Order of two Bloch levels at Γ in a rectangular lattice with plane group p2mg

A particle in the infinite continuum has H = −∇² + V, with

V = 0.6 C₁ − C₂
C₁ = cos y
C₂ = sin x sin y

The coordinates are the phases bᵢ·r of the cell's reciprocal basis, so ∇² = ∂x² + 2∂y², with energies in units of ħ²b₁²/2m. Reciprocal vectors G = (h, j) have integer entries, and |G|² = h² + 2j².

At Bloch vector k = (0, 0), sector A is odd under (x, y) → (−x, −y) and (x + π, −y). Sector B is even under (−x, −y), and odd under (−x + π, y). Bound their lowest levels, E_A and E_B, and Δ = E_B − E_A.

Bounds are rounded outwards (lower ones down, upper ones up). Percentages and bounds on Δ come from the printed numbers.

Term by term V ≥ −(0.6×1 + 1×1) = −1.6, and subdividing the cell proves V ≥ v = −1.17.

Sector A has symmetrized waves of kinetic energy 1, 2, 3, …, of which six are needed.

function | kinetic energy t | mean square
f₁ = sin x | 1 | 1/2
f₂ = sin y | 2 | 1/2
f₃ = sin x cos y | 3 | 1/4
f₄ = cos 2x sin y | 6 | 1/4
f₅ = sin 2y | 8 | 1/2
f₆ = sin x cos 2y | 9 | 1/4

C₁f₁ = f₃
C₂f₁ = (1/2) f₂ − (1/2) f₄
Vf₁ = −0.5 f₂ + 0.6 f₃ + 0.5 f₄
C₁f₂ = (1/2) f₅
C₂f₂ = (1/2) f₁ − (1/2) f₆
Vf₂ = −0.5 f₁ + 0.3 f₅ + 0.5 f₆

So f₁ has energy θ = 1, and squared couplings (after normalization) w₂ = 0.5² = 0.25, w₃ = 0.6²/2 = 0.18 and w₄ = 0.5²/2 = 0.125. Orthogonal to f₁ and f₂, H ≥ t + v ≥ 3 − 1.17 = 1.83. So E = 0.632 is a lower bound if the Schur complement of H − E on f₁ and f₂ is nonnegative. Each other function lowers that by at most the product of its couplings over t + v − E, which leaves 1/2 × [[a, b], [b, c]], with
a = 0.368 − 0.18/1.198 − 0.125/4.198 ≥ 0.1879
c = 1.368 − 0.09/6.198 − 0.125/7.198 ≥ 1.3361
b = −0.5
As a > 0 and ac ≥ b², E_A ≥ 0.632. From above, f₁ + u f₂ has energy (1 − u + 2 u²)/(1 + u²), and u = 0.41 gives E_A ≤ 0.793.

Sector B starts at t = 1, 3, 6, …, of which five are needed.

function | t | mean square
g₁ = cos x | 1 | 1/2
g₂ = cos x cos y | 3 | 1/4
g₃ = sin 2x sin y | 6 | 1/4
g₄ = cos x cos 2y | 9 | 1/4
g₅ = sin 2x sin 2y | 12 | 1/4

C₁g₁ = g₂
C₂g₁ = (1/2) g₃
Vg₁ = 0.6 g₂ − 0.5 g₃
C₁g₂ = (1/2) g₁ + (1/2) g₄
C₂g₂ = (1/4) g₅
Vg₂ = 0.3 g₁ + 0.3 g₄ − 0.25 g₅

Here θ = 1, and w₂ = 0.6²/2 = 0.18 and w₃ = 0.5²/2 = 0.125. Keeping g₁ and g₂, with E = 0.882 below 6 − 1.17:
a = 0.118 − 0.125/3.948 ≥ 0.0863
c = 1.059 − 0.045/6.948 − 0.03125/9.948 ≥ 1.0493
b = 0.3
As a > 0 and ac ≥ b², E_B ≥ 0.882. From above, g₁ + u g₂ has energy (1 + 0.6 u + 1.5 u²)/(1 + 0.5 u²), and u = −0.29 gives E_B ≤ 0.914.

So far 0.089 ≤ Δ ≤ 0.282, which already puts A lower. Now let P project on a sector's n functions of least kinetic energy, listed above or not. Ritz's upper bound ignores the rest. Schur's lower bound keeps the couplings to them, but lowers V to −1.17 among them. Aronszajn's lowers W = V + 1.17 ≥ 0 to WP(PWP)⁻¹PW, and also bounds the second level, which Temple's inequality needs.

sector | n | Ritz (upper) | Schur | Aronszajn | Temple | (upper − best lower)/splitting | time
A | 1 | 1.00 | 0.34 | 0.49 | −1.08 | 269% | 3 ms
A | 3 | 0.725 | 0.693 | 0.695 | 0.625 | 16% | 3 ms
A | 7 | 0.70005 | 0.69964 | 0.69965 | 0.69718 | 0.21% | 3 ms
A | 16 | 0.69968397 | 0.69968384 | 0.69968384 | 0.69968194 | 6.8×10⁻⁵% | 3 ms
B | 1 | 1.00 | 0.79 | 0.82 | 0.72 | 95% | 3 ms
B | 3 | 0.89023 | 0.88937 | 0.88938 | 0.88678 | 0.45% | 3 ms
B | 7 | 0.889492 | 0.889471 | 0.889471 | 0.889353 | 0.011% | 3 ms
B | 17 | 0.88947276 | 0.88947274 | 0.88947274 | 0.88947271 | 1.1×10⁻⁵% | 3 ms

Hence 0.18978877 ≤ Δ ≤ 0.18978892, and A is lower. Among all the levels at this k (uncertified), E_A is band 2 and E_B is band 3.

First-order perturbation theory gives Δ = 0, missing the splitting. Second order gives 1 − 0.25/1 − 0.18/2 − 0.125/5 ≈ 0.6350 for A, which is provably too low, by about 34% of |Δ|. For B it gives 1 − 0.18/2 − 0.125/5 ≈ 0.8850, which is provably too low, by about 2.4% of |Δ|.

Against E_B ≈ 0.88947275, at n = 7 the Ritz value, 0.88949117, is 0.00001842 too high and the Schur bound, 0.88947132, is 0.00000143 too low. The omitted part of the state has mean kinetic energy 17.1 and mean potential −0.02 (uncertified), where the bound assumes −1.17. Giving every omitted function the least of their kinetic energies, 17, makes the Schur bound 0.88947107, which multiplies its error by 1.2. Using the floor −1.6 instead makes the Schur bound 0.88947073, which multiplies its error by 1.4.